Partition function of an Ising ferromagnet on a random cubic graph

Spins σ = ±1 on sites a to j have H = −ΣJσσ′ over 15 bonds.
J = 1: ah, ai, bd, bj, cf, dh, fg, fj, gh
J = 2: ei, ej
J = 3: ac, bg, ci, de
Bound ln Z at kT = 4.

Bounds are rounded outwards (lower ones down, upper ones up), and the gaps between them come from the printed numbers.

As a trial state, keep only the tree ac, bg, bj, ci, de, dh, ei, ej, fj. Correlations multiply along it, with t₁ = tanh(1/4) = 0.2449, t₂ = tanh(1/2) = 0.4621 and t₃ = tanh(3/4) = 0.6351, so the other bonds' J⟨σσ⟩ are: ah via cied, t₁t₂t₃³; ai via c, t₃²; bd via je, t₁t₂t₃; cf via iej, t₁t₂²t₃; fg via jb, t₁²t₃; gh via bjed, t₁²t₂t₃². Gibbs–Bogoliubov adds (t₃² + t₁²t₃ + t₁t₂t₃ + t₁t₂²t₃ + t₁²t₂t₃² + t₁t₂t₃³)/T to 10 ln 2 + 4 ln cosh(3/4) + 3 ln cosh(1/4) + 2 ln cosh(1/2), so ln Z ≥ 8.444. Retuning the tree's correlations gives 8.485, with bj moving most, to 0.40.

If a random tree contains each bond with probability ρ, then H is the mean of tree models with couplings J/ρ, and convexity bounds ln Z from above. With the two trees
ac, ai, bg, de, dh, ei, ej, fg, fj
ac, ah, bd, bg, bj, cf, ci, de, gh
equally likely, ln Z ≤ 10 ln 2 + 3 ln cosh(3/4) + (9/2) ln cosh(1/2) + (1/2) ln cosh(3/2) + ln cosh(1) ≤ 9.109. Weighting all spanning trees by Π|J| makes ρ = |J| times the effective resistance: it runs from about 0.34 on ai to about 0.80 on bg. The unrounded values give 9.097.

Any n sites can hold Σρ ≤ n − 1, and within that limit the best ρ evens out |J|/ρ. Taking the densest part each time, and then contracting it, gives ac, ai, ci, with Σ|J| = 7 for two tree bonds; then de, with Σ|J| = 3 for one tree bond; then bg, with Σ|J| = 3 for one tree bond; then the rest, with Σ|J| = 12 for five tree bonds. So ln Z ≤ 10 ln 2 + 2 ln cosh(7/8) + 2 ln cosh(3/4) + 5 ln cosh(3/5) ≤ 8.983, whatever the signs.

Splitting Z by the relative signs of some spins merges them into one, which feels the sum of their fields. Each line bounds one branch's ln Z with its own best ρ, after any constant ΣJσσ′/T among the merged spins.
d = j: field 2b + 5e + f + h; 9 ln 2 + ln cosh(5/4) + 2 ln cosh(7/8) + ln cosh(3/4) + 4 ln cosh(5/8) ≤ 8.5517
d = −j: field e − f + h; 9 ln 2 + 2 ln cosh(7/8) + ln cosh(3/4) + ln cosh(1/2) + 4 ln cosh(7/16) ≤ 7.6721
d = j = g: field 5b + 5e + 2f + 2h; 8 ln 2 + 2 ln cosh(5/4) + 2 ln cosh(7/8) + 3 ln cosh(2/3) ≤ 8.1233
d = j = −g: field −b + 5e; 8 ln 2 + ln cosh(5/4) + 2 ln cosh(7/8) + ln cosh(1/2) + 3 ln cosh(1/4) ≤ 7.0780
d = −j = g: field 3b + e + 2h; 8 ln 2 + 2 ln cosh(7/8) + ln cosh(3/4) + 3 ln cosh(1/2) + ln cosh(1/4) ≤ 6.8789
d = −j = −g: field −3b + e − 2f; 8 ln 2 + 2 ln cosh(7/8) + ln cosh(3/4) + 3 ln cosh(1/2) + ln cosh(1/4) ≤ 6.8789
d = j = g = b: field 5e + 2f + 2h; 5/4 + 7 ln 2 + ln cosh(5/4) + 2 ln cosh(7/8) + 3 ln cosh(2/3) ≤ 8.0444
d = j = g = −b: field 5e + 2f + 2h; −5/4 + 7 ln 2 + ln cosh(5/4) + 2 ln cosh(7/8) + 3 ln cosh(2/3) ≤ 5.5444
d = j = −g = b: field 5e; −1/4 + 7 ln 2 + ln cosh(5/4) + 2 ln cosh(7/8) + ln cosh(1/2) + 2 ln cosh(1/4) ≤ 6.1040
d = j = −g = −b: field 5e; 1/4 + 7 ln 2 + ln cosh(5/4) + 2 ln cosh(7/8) + ln cosh(1/2) + 2 ln cosh(1/4) ≤ 6.6040
d = −j = g = b: field e + 2h; 3/4 + 7 ln 2 + 2 ln cosh(7/8) + 3 ln cosh(1/2) + ln cosh(1/4) ≤ 6.6775
d = −j = g = −b: field e + 2h; −3/4 + 7 ln 2 + 2 ln cosh(7/8) + 3 ln cosh(1/2) + ln cosh(1/4) ≤ 5.1775
d = −j = −g = b: field e − 2f; −3/4 + 7 ln 2 + 2 ln cosh(7/8) + 3 ln cosh(1/2) + ln cosh(1/4) ≤ 5.1775
d = −j = −g = −b: field e − 2f; 3/4 + 7 ln 2 + 2 ln cosh(7/8) + 3 ln cosh(1/2) + ln cosh(1/4) ≤ 6.6775
The table sums Z over these branches and those of further splits, giving each its own retuned tree for the lower bound. The spins are picked greedily for the upper bound, in an untimed search. Gaps are relative to ln Z − 10 ln 2, which by enumeration is 1.720.
spins merged | ln Z ≥ | ln Z ≤ | gap | time
dj | 8.542 | 8.899 | 21% | 0.09 s
djg | 8.606 | 8.780 | 10% | 0.1 s
djgb | 8.606 | 8.780 | 10% | 0.2 s
djgbe | 8.610 | 8.792 | 11% | 0.4 s
djgbec | 8.637 | 8.725 | 5.1% | 0.6 s
djgbeca | 8.650 | 8.651 | 0.058% | 0.08 s

Of one ring of 3 bonds, none is frustrated; of three rings of 4 bonds, none is frustrated. Enumeration gives the levels −25 (×2), −19 (×4), −17 (×6), −15 (×20), … and ln Z = 8.651. Bethe's choice ρ = 1 gives 8.483, which the bounds already show to be too low. At other temperatures, without branching, ln Z is bounded as follows.
T | tree ≥ | exact | reweighted ≤
16 | 7.02 | 7.04 | 7.07
8 | 7.31 | 7.36 | 7.48
2 | 13.36 | 13.45 | 13.79
1 | 25.69 | 25.70 | 25.75